Bounds on BH₃⁶⁺ (line with spacings R, 2R and R, R = 1.25 bohr) carried over from other molecules

Two electrons move in the continuum around fixed nuclei: H(1), B, H(2) and H(3) lie on a line in that order, with spacings R, 2R and R, where R = 1.25. In atomic units Ĥ = h₁ + h₂ + 1/r₁₂, with h = −∇²/2 − 1/r_H(1) − 5/r_B − 1/r_H(2) − 1/r_H(3). Energies omit the nuclear repulsion, 1/1.25 + 5/1.25 + 5/2.5 + 1/3.75 + 5/3.75 + 1/5 = 8.6. The point group is C∞v, of whose rotations about the z axis only multiples of 45° are used to sort the states. How well do certified results for other charges and sizes bound the energy E of its lowest singlet and triplet, with no new integral?

Bounds are rounded outwards (lower ones down, upper ones up), with L/κ and its weighted sum rounded down and the cost of missing charge up. Percentages come from the printed numbers.

Let another molecule have the certified lower bound L, and fit on some of these centres when enlarged κ times. Scaling gives κT − ΣZ/r + 1/r₁₂ ≥ L/κ with its charges Z, where T is the kinetic energy. From a library of solved molecules of comparable charge and size, a linear program picks some, with weights w that use no more repulsion than Ĥ has (Σw ≤ 1), and leave a share t = 1 − Σwκ ≥ 0 of T. If charges totalling z are missing once w is rounded down, they and tT are bounded like a hydrogenic atom, which costs z²/t for singlets and 5z²/(8t) for triplets. Then E is at least Σ wL/κ less that cost. Each row names a molecule, its charges and the centres that it is put on, and κ is the first two centres' distance here over that in the molecule (rounded up if irrational). The linear program is run with molecules of up to two, three and then four centres, and a run is left out if it closes under a tenth of the remaining gap to the direct upper bound below.

singlets of diatomics | L | κ | Z at H(1) | Z at B | Z at H(2) | Z at H(3) | L/κ | w
LiHe³⁺ (3, 2) on B, H(1) | −8.620 | 1.25/3 = 5/12 | 2 | 3 | 0 | 0 | −20.688 | 0.022
BeHe⁴⁺ (4, 2) on B, H(1) | −14.991 | 1.25/3 = 5/12 | 2 | 4 | 0 | 0 | −35.979 | 0.011
BeLi⁵⁺ (4, 3) on B, H(1) | −16.063 | 1.25/2.5 = 0.5 | 3 | 4 | 0 | 0 | −32.126 | 0.311
BLi⁶⁺ (5, 3) on B, H(2) | −24.434 | 2.5/2.5 = 1 | 0 | 5 | 3 | 0 | −24.434 | 0.272
B₂⁸⁺ (5, 5) on B, H(3) | −29.508 | 3.75/2 = 1.875 | 0 | 5 | 0 | 5 | −15.738 | 0.2
NH⁶⁺ (7, 1) on B, H(2) | −45.582 | 2.5/2.5 = 1 | 0 | 7 | 1 | 0 | −45.582 | 0.183
weighted sum |  | 0.99925 | 0.999 | 4.995 | 0.999 | 1 | −28.9773 | 0.999

With z = 0.001 + 0.005 + 0.001 and t = 0.00075, E ≥ −28.9773 − 0.0654 = −29.0427.

singlets of up to three centres | L | κ | Z at H(1) | Z at B | Z at H(2) | Z at H(3) | L/κ | w
BHeH⁶⁺ (2, 1, 5) on H(3), H(2), B | −24.367 | 1.25/1 = 1.25 | 0 | 5 | 1 | 2 | −19.494 | 7/17
BeLiH⁶⁺ (3, 1, 4) on H(3), H(2), B | −16.666 | 1.25/1 = 1.25 | 0 | 4 | 1 | 3 | −13.333 | 1/17
BeLi⁵⁺ (4, 3) on B, H(1) | −16.063 | 1.25/2.5 = 0.5 | 3 | 4 | 0 | 0 | −32.126 | 4/17
BLi⁶⁺ (5, 3) on B, H(2) | −24.434 | 2.5/2.5 = 1 | 0 | 5 | 3 | 0 | −24.434 | 5/34
NH⁶⁺ (7, 1) on B, H(2) | −45.582 | 2.5/2.5 = 1 | 0 | 7 | 1 | 0 | −45.582 | 3/34
NB¹⁰⁺ (7, 5) on B, H(1) | −52.809 | 1.25/1.25 = 1 | 5 | 7 | 0 | 0 | −52.809 | 1/17
weighted sum |  | 1 | 1 | 5 | 1 | 1 | −27.0919 | 1

No charge is missing, so E ≥ −27.0919. From above, the library's best singlet trial function for this shape, that of CH₃⁷⁺ (1, 6, 1, 1) on H(1), B, H(2), H(3), with κ = 1.25, has T ≤ 32.399, 1/r₁₂ ≤ 3.439 and Σ1/r ≥ 2.007 at H(1), 11.373 at B, 0.998 at H(2) and 0.666 at H(3), so E ≤ 32.399/1.25² + (3.439 − 2.007 − 5·11.373 − 0.998 − 0.666)/1.25 ≤ −24.942.

triplets of diatomics | L | κ | Z at H(1) | Z at B | Z at H(2) | Z at H(3) | L/κ | w
LiHe³⁺ (3, 2) on B, H(1) | −7.841 | 1.25/3 = 5/12 | 2 | 3 | 0 | 0 | −18.819 | 0.007
LiHe³⁺ (3, 2) on H(3), H(2) | −7.841 | 1.25/3 = 5/12 | 0 | 0 | 2 | 3 | −18.819 | 0.009
BHe⁵⁺ (5, 2) on B, H(1) | −17.661 | 1.25/2 = 0.625 | 2 | 5 | 0 | 0 | −28.258 | 0.4
BLi⁶⁺ (5, 3) on B, H(2) | −19.815 | 2.5/2.5 = 1 | 0 | 5 | 3 | 0 | −19.815 | 0.327
B₂⁸⁺ (5, 5) on B, H(3) | −29.508 | 3.75/2 = 1.875 | 0 | 5 | 0 | 5 | −15.738 | 0.194
CLi⁷⁺ (6, 3) on B, H(1) | −27.979 | 1.25/1.5 = 5/6 | 3 | 6 | 0 | 0 | −33.575 | 0.061
weighted sum |  | 0.99825 | 0.997 | 4.992 | 0.999 | 0.997 | −23.1851 | 0.998

With z = 0.003 + 0.008 + 0.001 + 0.003 and t = 0.00175, E ≥ −23.1851 − 0.0804 = −23.2655.

triplets of up to three centres | L | κ | Z at H(1) | Z at B | Z at H(2) | Z at H(3) | L/κ | w
BHeH⁶⁺ (2, 1, 5) on H(3), H(2), B | −18.208 | 1.25/1 = 1.25 | 0 | 5 | 1 | 2 | −14.567 | 0.406
BeLiH⁶⁺ (3, 1, 4) on H(3), H(2), B | −16.049 | 1.25/1 = 1.25 | 0 | 4 | 1 | 3 | −12.840 | 0.062
LiHe³⁺ (3, 2) on B, H(1) | −7.841 | 1.25/3 = 5/12 | 2 | 3 | 0 | 0 | −18.819 | 0.187
BHe⁵⁺ (5, 2) on B, H(1) | −17.661 | 1.25/2 = 0.625 | 2 | 5 | 0 | 0 | −28.258 | 0.02
BLi⁶⁺ (5, 3) on B, H(2) | −19.815 | 2.5/2.5 = 1 | 0 | 5 | 3 | 0 | −19.815 | 0.177
OBe¹⁰⁺ (8, 4) on B, H(1) | −49.039 | 1.25/1.25 = 1 | 4 | 8 | 0 | 0 | −49.039 | 0.145
weighted sum |  | 11969/12000 | 0.994 | 4.984 | 0.999 | 0.998 | −21.4126 | 0.997

With z = 0.006 + 0.016 + 0.001 + 0.002 and t = 31/12000, E ≥ −21.4126 − 0.1513 = −21.5639.

triplets of up to four centres | L | κ | Z at H(1) | Z at B | Z at H(2) | Z at H(3) | L/κ | w
CH₃⁷⁺ (1, 6, 1, 1) on H(1), B, H(2), H(3) | −25.319 | 1.25/1 = 1.25 | 1 | 6 | 1 | 1 | −20.256 | 0.4
Li₂H₂⁶⁺ (3, 1, 3, 1) on H(3), H(2), B, H(1) | −12.560 | 1.25/1.25 = 1 | 1 | 3 | 1 | 3 | −12.560 | 0.2
BHe⁵⁺ (5, 2) on B, H(1) | −17.661 | 1.25/2 = 0.625 | 2 | 5 | 0 | 0 | −28.258 | 0.2
BLi⁶⁺ (5, 3) on B, H(2) | −19.815 | 2.5/2.5 = 1 | 0 | 5 | 3 | 0 | −19.815 | 0.112
NH⁶⁺ (7, 1) on B, H(2) | −30.191 | 2.5/2.5 = 1 | 0 | 7 | 1 | 0 | −30.191 | 0.062
weighted sum |  | 0.999 | 1 | 4.994 | 0.998 | 1 | −20.3572 | 0.974

With z = 0.006 + 0.002 and t = 0.001, E ≥ −20.3572 − 0.0400 = −20.3972. From above, the library's best triplet trial function for this shape, that of CH₃⁷⁺ (1, 6, 1, 1) on H(1), B, H(2), H(3), with κ = 1.25, has T ≤ 21.813, 1/r₁₂ ≤ 1.183 and Σ1/r ≥ 2.708 at H(1), 7.351 at B, 0.884 at H(2) and 0.609 at H(3), so E ≤ 21.813/1.25² + (1.183 − 2.708 − 5·7.351 − 0.884 − 0.609)/1.25 ≤ −17.858.

Solving this system directly shows the losses. In brackets is each bound's distance from the direct upper bound, relative to the ionization energy (the ion's ground energy, from a separate trial function, less this level's upper bound: −13.967 + 24.966 = 10.999 for ¹Σ⁺, −13.967 + 17.889 = 3.922 for ³Σ⁺):

spin | direct enclosure | direct, without electron repulsion | carried lower bounds | carried upper bound
singlet | [−24.9666481, −24.9666342] | −27.938 (27%) | −29.0427 (37%), −27.0919 (19%) | −24.942 (0.22%)
triplet | [−17.890636, −17.889643] | −18.907 (26%) | −23.2655 (137%), −21.5639 (94%), −20.3972 (64%) | −17.858 (0.81%)

The carried bounds alone put the triplet at least 4.5448 above the singlet.